Boundary terms in a cluster bound for the attractive Hubbard model on a chain with four-rings, hexagons and four sites per cell at n = 3/4

Spin-½ electrons move on an infinite one-dimensional lattice with sites A, B, C and D in each cell. Each cell's bonds, with the far end's cell offset in brackets, are of four types:
  α: A–B, B–D(1)
  β: A–C, D–C(1)
  γ: A–D
  δ: B–B(1)
Coordination numbers are 3 for A and D, 4 for B, and 2 for C.

  H = −Σ_bonds t T_ij + Σ_sites U d_i,

with T_ij = Σ_σ (c†_iσ c_jσ + h.c.), n_i = n_i↑ + n_i↓ and d_i = n_i↑ n_i↓. Here t = 1 and U = −1. There are n = 3/4 electrons per site, or 3 per cell, and e is the ground-state energy per site.

Take the cluster A0 B0 A1 B1 C1 D1, with sites numbered 1 to 6 in that order. Sites are named by position, so B1 is site B of cell 1. Which equalities between the means of equivalent operators raise its lower bound on e most, once the weights of H's own terms are optimized?

Bounds are rounded outwards (lower ones down, upper ones up). Gaps and percentages come from the printed numbers.

Averaging a ground state over the lattice's symmetries keeps its energy and gives equivalent terms equal means. The equivalent sites are A ~ D. So if a cluster operator h has the same total coefficient, for each type of term, as one cell of H − μ Σ n_i, then 4e − 3μ = ⟨h⟩, which is at least the lowest level λ of h over all sectors of particle number and Sᶻ. Each bound has its own best μ, and a cluster's means refer to a mixture of the lowest states of h with the right density. The cluster has the bonds α 12 26 34, β 35, γ 36, δ 24. Equal weights give
  h = −(2/3)(T_12 + T_26 + T_34) − 2 T_35 − (T_24 + T_36) − (2/3)(d_1 + d_3 + d_6) − 0.5(d_2 + d_4) − d_5 − μ[(2/3)(n_1 + n_3 + n_6) + 0.5(n_2 + n_4) + n_5],
and e ≥ −1.9993 at μ ≈ −0.50. The largest sector has 400 states. Some of the means that should agree are (uncertified)
  d_1 0.111, d_3 0.276, d_6 0.109;
  d_2 0.292, d_4 0.142;
  T_12 0.976, T_26 0.777, T_34 0.354;
  n_1 0.411, n_3 1.013, n_6 0.436;
  n_2 1.047, n_4 0.646.
The optimized weights, at μ = −1.38, round to
  h = −0.07 T_12 − 0.52 T_26 − 1.41 T_34 − 2 T_35 − T_36 − T_24 + 0.03 d_1 − 2.08 d_3 + 0.05 d_6 − 0.36 d_2 − 0.64 d_4 − d_5 − 0.01 n_1 + 2.92 n_3 − 0.15 n_6 + 0.73 n_2 + 0.65 n_4 + 1.38 n_5.
With 0, 1, 2, … electrons the lowest levels are about 0.00, −1.35, −2.88, −2.905, −2.935, −2.930, −2.930, −2.924, −2.898, −1.51, −0.30, 3.77, 7.04. The proved minimum gives e ≥ [−2.9347 − 1.38 × 3]/4 ≥ −1.7687. A separate certificate, not shown, has less rounded coefficients, and its own minimum over all particle numbers gives −1.7682.

Upper bounds come from trial states. Uncorrelated sites, filled at random so as to minimize just the on-site terms, have energy −0.375. A BCS state (on-site pair amplitudes up to 0.20) gives e ≤ −1.4729. Matrix-product states of bond dimension 16, 40 and 100 give e ≤ −1.4461, −1.4693 and −1.4793. A gap is the distance from a lower bound to −1.4793, relative to the energy −0.375 + 1.4793 = 1.1043 gained over the uncorrelated sites.

If operators F and G are equivalent in the lattice, a multiple of F − G may be added to h, and the best one forces ⟨F⟩ = ⟨G⟩. We write X_ij = Σ_σ (c†_iσ c_jσ + h.c.) n_i,−σ, Y_ij = Σ_σ (c†_iσ c_jσ + h.c.)(n_i,−σ − n_j,−σ)² and R_kij = c†_k↑ c†_k↓ (c_i↓ c_j↑ + c_j↓ c_i↑) + h.c. For the five types of operator whose means disagree most, among simple ones on up to three orbitals, imposing just the most violated relation gives
  T_56 − T_15, with mean 1.003: e ≥ −1.7370;
  n_2 T_56 − n_2 T_15, with mean 0.775: e ≥ −1.7477;
  T_46 − T_23, with mean 0.650: e ≥ −1.7509;
  Y_56 − Y_15, with mean 0.606: e ≥ −1.7480;
  n_1 T_56 − n_6 T_15, with mean 0.577: e ≥ −1.7590.
Each step below makes such trials and keeps the best, reoptimizing all coefficients. An arrow is a translation, and ~ another symmetry.
step | F | G | their sites | ⟨F⟩, ⟨G⟩ before | both after | lower bound | its rise as a share of the starting gap
1 | T_56 | T_15 | C1 D1 ~ A0 C1 | 0.406, −0.597 | 0.013 | −1.7370 | 11%
2 | T_46 | T_23 | B1 D1 ~ B0 A1 | 0.931, 0.173 | 0.430 | −1.7090 | 10%
3 | R_326 | R_634 | A1 B0 D1 ~ D1 A1 B1 | 0.128, 0.001 | 0.089 | −1.7072 | 0.6%
4 | n_3 T_26 | n_6 T_34 | A1 B0 D1 ~ D1 A1 B1 | 0.412, 0.340 | 0.393 | −1.7067 | 0.2%
5 | X_62 | X_34 | D1 B0 ~ A1 B1 | 0.293, 0.235 | 0.240 | −1.7061 | 0.2%
6 | R_625 | R_125 | D1 B0 C1 ~ A0 B0 C1 | 0.028, −0.075 | 0.025 | −1.7058 | 0.1%
7 | X_26 | X_43 | B0 D1 ~ B1 A1 | 0.258, 0.211 | 0.241 | −1.7047 | 0.4%
8 | X_12 | X_34 | A0 B0 → A1 B1 | 0.282, 0.232 | 0.234 | −1.7046 | 0.03%
9 | n_4 T_26 | n_2 T_34 | B1 B0 D1 ~ B0 A1 B1 | 0.311, 0.277 | 0.290 | −1.7044 | 0.1%

Optimizing the weights of H's terms imposes 8 relations and gives −1.7682. Whole families, with S_i the spin at i, P_ij = c†_i↑ c†_i↓ c_j↓ c_j↑ + h.c. and S_ij = ½ c†_i σ c_j + h.c. (σ being the Pauli matrices), add to that:
family | more relations | lower bound | share of that gap closed
+ T_ij | 2 | −1.7090 | 20%
+ n_k T_ij | 11 | −1.7243 | 15%
+ Y_ij | 4 | −1.7286 | 14%
+ X_ij | 11 | −1.7314 | 13%
+ d_k T_ij | 11 | −1.7411 | 9.4%
+ S_k·S_ij | 11 | −1.7433 | 8.6%
+ R_kij | 11 | −1.7445 | 8.2%
+ n_k S_i·S_j | 11 | −1.7556 | 4.4%
+ P_ij | 4 | −1.7616 | 2.3%
+ d_k S_i·S_j | 11 | −1.7621 | 2.1%
+ S_i·S_j | 4 | −1.7628 | 1.9%
+ n_i n_j | 4 | −1.7649 | 1.1%
+ n_i d_j | 11 | −1.7655 | 0.9%
+ n_k n_i n_j | 3 | −1.7671 | 0.4%
+ d_i d_j | 4 | −1.7673 | 0.3%
+ the families on up to two orbitals together | 44 | −1.7019 | 23%
+ the families on up to three orbitals together | 113 | −1.6991 | 24%
The first eight families' largest mismatches at the optimized weights are T_56 0.406 against T_15 −0.597; n_2 T_56 0.431 against n_2 T_15 −0.344; Y_56 0.238 against Y_15 −0.368; X_56 0.123 against X_51 −0.264; d_2 T_56 0.130 against d_2 T_15 −0.047; S_2·S_34 −0.023 against S_4·S_26 −0.155; R_426 0.289 against R_234 0.045; n_5 S_1·S_2 −0.029 against n_5 S_2·S_6 −0.075.
The last row took 12 s from a warm start, and the nine chosen relations reach 92% of its gain over their starting point.

The gap 0.2198 of the best bound splits among the terms of H by the difference of their uncertified means:
term | coefficient per site | mean in the bound | in the best trial state | part of the gap
d_i on A and D | −0.5 | 0.159 | 0.210 | −0.026
d_i on B | −0.25 | 0.146 | 0.161 | −0.004
d_i on C | −0.25 | 0.273 | 0.171 | 0.026
T_ij on α bonds | −0.5 | 0.669 | 0.828 | −0.080
T_ij on β bonds | −0.5 | 1.361 | 0.977 | 0.192
T_ij on γ bonds | −0.25 | 0.712 | 0.941 | −0.057
T_ij on δ bonds | −0.25 | 1.288 | 0.613 | 0.169

Result: −1.6991 ≤ e ≤ −1.4793, a gap of 20%. The lower bound comes from adding the families on up to three orbitals together, by a separate certificate that is not shown.